Glauber dynamics of the Blume–Capel model on the breathing kagome lattice

Every site of the breathing kagome lattice (each site has 2 up-triangle bonds and 2 down-triangle bonds) has a spin +, 0 or −. A configuration's weight has a factor 5/4 per up-triangle bond that is ++ or −− (its inverse if +−), 2/3 per down-triangle bond that is ++ or −− (its inverse if +−) and 2 per nonzero spin. At rate 1 each site is redrawn given the rest. Bound the generator's least nonzero decay rate Δ, for all large periodic systems whose sides are multiples of 6 cells.

All bounds and ranges are rounded outwards (lower limits down, upper ones up). The percentage width comes from the printed bounds.

Dobrushin's bound. A one-site difference between two coupled copies heals at rate 1. It spreads to a neighbour no faster than its influence, the total variation by which it changes that neighbour's law. So Δ ≥ 1 − Σ influence. Throughout, outside neighbours are treated as independent, even if shared or adjacent, which only adds cases. A site's law, as one neighbour (the partner) changes, with one row for each value of its odds, up to symmetry:
other neighbours | odds +:0:− without the partner | odds if the partner is +, 0, − | influence (decimals rounded up)
up-triangle bond:
up-triangle 0, down-triangle +− | 2:1:2 | 25:10:16, 2:1:2, 16:10:25 | 3/17
up-triangle 0, down-triangle +0 | 4:3:9 | 25:15:36, 4:3:9, 64:60:225 | 1134/6631
up-triangle 0, down-triangle ++ | 16:18:81 | 50:45:162, 16:18:81, 256:360:2025 | 0.1365
up-triangle +, down-triangle −− | 2025:360:256 | 50625:7200:4096, 2025:360:256, 81:18:16 | 0.1133
up-triangle +, down-triangle 0− | 225:60:64 | 5625:1200:1024, 225:60:64, 9:3:4 | 0.1542
up-triangle +, down-triangle +− | 25:10:16 | 625:200:256, 25:10:16, 2:1:2 | 963/5405
up-triangle +, down-triangle +0 | 25:15:36 | 625:300:576, 25:15:36, 4:3:9 | 0.1788
up-triangle +, down-triangle ++ | 50:45:162 | 625:450:1296, 50:45:162, 16:18:81 | 0.1578
down-triangle bond:
up-triangle +−, down-triangle 0 | 2:1:2 | 4:3:9, 2:1:2, 9:3:4 | 5/16
up-triangle +−, down-triangle + | 4:3:9 | 16:18:81, 4:3:9, 2:1:2 | 7/23
up-triangle +0, down-triangle − | 225:60:64 | 25:10:16, 225:60:64, 2025:360:256 | 0.2766
up-triangle +0, down-triangle 0 | 25:10:16 | 25:15:36, 25:10:16, 225:60:64 | 0.3158
up-triangle +0, down-triangle + | 25:15:36 | 50:45:162, 25:15:36, 25:10:16 | 0.3167
up-triangle ++, down-triangle − | 5625:1200:1024 | 625:200:256, 5625:1200:1024, 50625:7200:4096 | 0.2395
up-triangle ++, down-triangle 0 | 625:200:256 | 625:300:576, 625:200:256, 5625:1200:1024 | 0.3003
up-triangle ++, down-triangle + | 625:300:576 | 625:450:1296, 625:300:576, 625:200:256 | 0.3146
With the largest influences rounded up, 1 − (2·0.1788 + 2·0.3167) gives Δ ≥ 0.009.

Pairs. Minus the generator is a sum H of projectors hₓ = 1 − (conditional average over site x), which commute unless adjacent, so H² ≥ H + Σ{h,h′} over bonds. Also {h,h′} ≥ −c(h + h′), with c the two sites' maximal correlation given the rest. The largest distinct values:
bond | their odds without each other | joint weights | c²
up-triangle | 25:15:36, 2:1:2 | [[625,250,400], [300,150,300], [576,360,900]] | 0.0305
up-triangle | 25:15:36, 36:15:25 | [[5625,1875,2500], [2700,1125,1875], [5184,2700,5625]] | 0.0298
up-triangle | 25:10:16, 2:1:2 | [[625,250,400], [200,100,200], [256,160,400]] | 0.0301
up-triangle | 2:1:2, 2:1:2 | [[25,10,16], [10,5,10], [16,10,25]] | 9/289
down-triangle | 625:300:576, 625:300:576 | [[390625,281250,810000], [281250,135000,259200], [810000,259200,331776]] | 0.0975
down-triangle | 625:300:576, 2:1:2 | [[2500,1875,5625], [1800,900,1800], [5184,1728,2304]] | 0.0976
down-triangle | 625:300:576, 576:300:625 | [[160000,125000,390625], [115200,60000,125000], [331776,115200,160000]] | 0.0974
down-triangle | 2:1:2, 2:1:2 | [[8,6,18], [6,3,6], [18,6,8]] | 25/256
So c ≤ 3/17 on up-triangle bonds and 5/16 on down-triangle bonds. Then 1 − (2·3/17 + 2·5/16) gives Δ ≥ 3/136.

Clusters. A semidefinite program shares the products in H² among the connected sets of k sites, so that each set's Σb{h,h′} + Σah is ≥ 0 for every boundary. Then Δ ≥ 1 − Σa, summed over the sets that contain a site.
k | shapes | boundary cases | Δ ≥ (each a constant) | Δ ≥ (each a depends on the neighbours) | unknowns in the latter | seconds
2 | 2 | 240 | 0.0220 | 0.109 | 90 | 0.4

Upper bound. Δ ≤ ⟨H²⟩/⟨H⟩ for any test function. Take Σεₓuₓ, with u = 1, 0, −1 on +, 0, − and ε having phases in multiples of π/3 whose differences have mean cosine 1 on up-triangle bonds and −1/2 on down-triangle bonds (averaging over the pattern's symmetric images gives every such bond that mean). With dₓ = hₓuₓ, the ratio is 1 + 2Σ_bonds Re(ε*ε′)⟨dd′⟩/Σ_sites |ε|²⟨d²⟩. Each average lies between its extremes over all boundary conditions of a surrounding patch:
patch | ⟨d²⟩ | ⟨dd′⟩ up-triangle | ⟨dd′⟩ down-triangle | Δ ≤
7 sites (0.04 s) | 0.617 to 0.682 | −0.106 to −0.089 | 0.167 to 0.191 | 0.495
10 sites (0.1 s) | 0.64 to 0.678 | −0.106 to −0.094 | 0.17 to 0.189 | 0.472
12 sites (0.4 s) | 0.646 to 0.674 | −0.105 to −0.095 | 0.172 to 0.187 | 0.463
Per cell, the last is 1 + (−6·0.095 − 3·0.172)/(3·0.674). So 0.109 ≤ Δ ≤ 0.463, a width of 76% of the upper bound.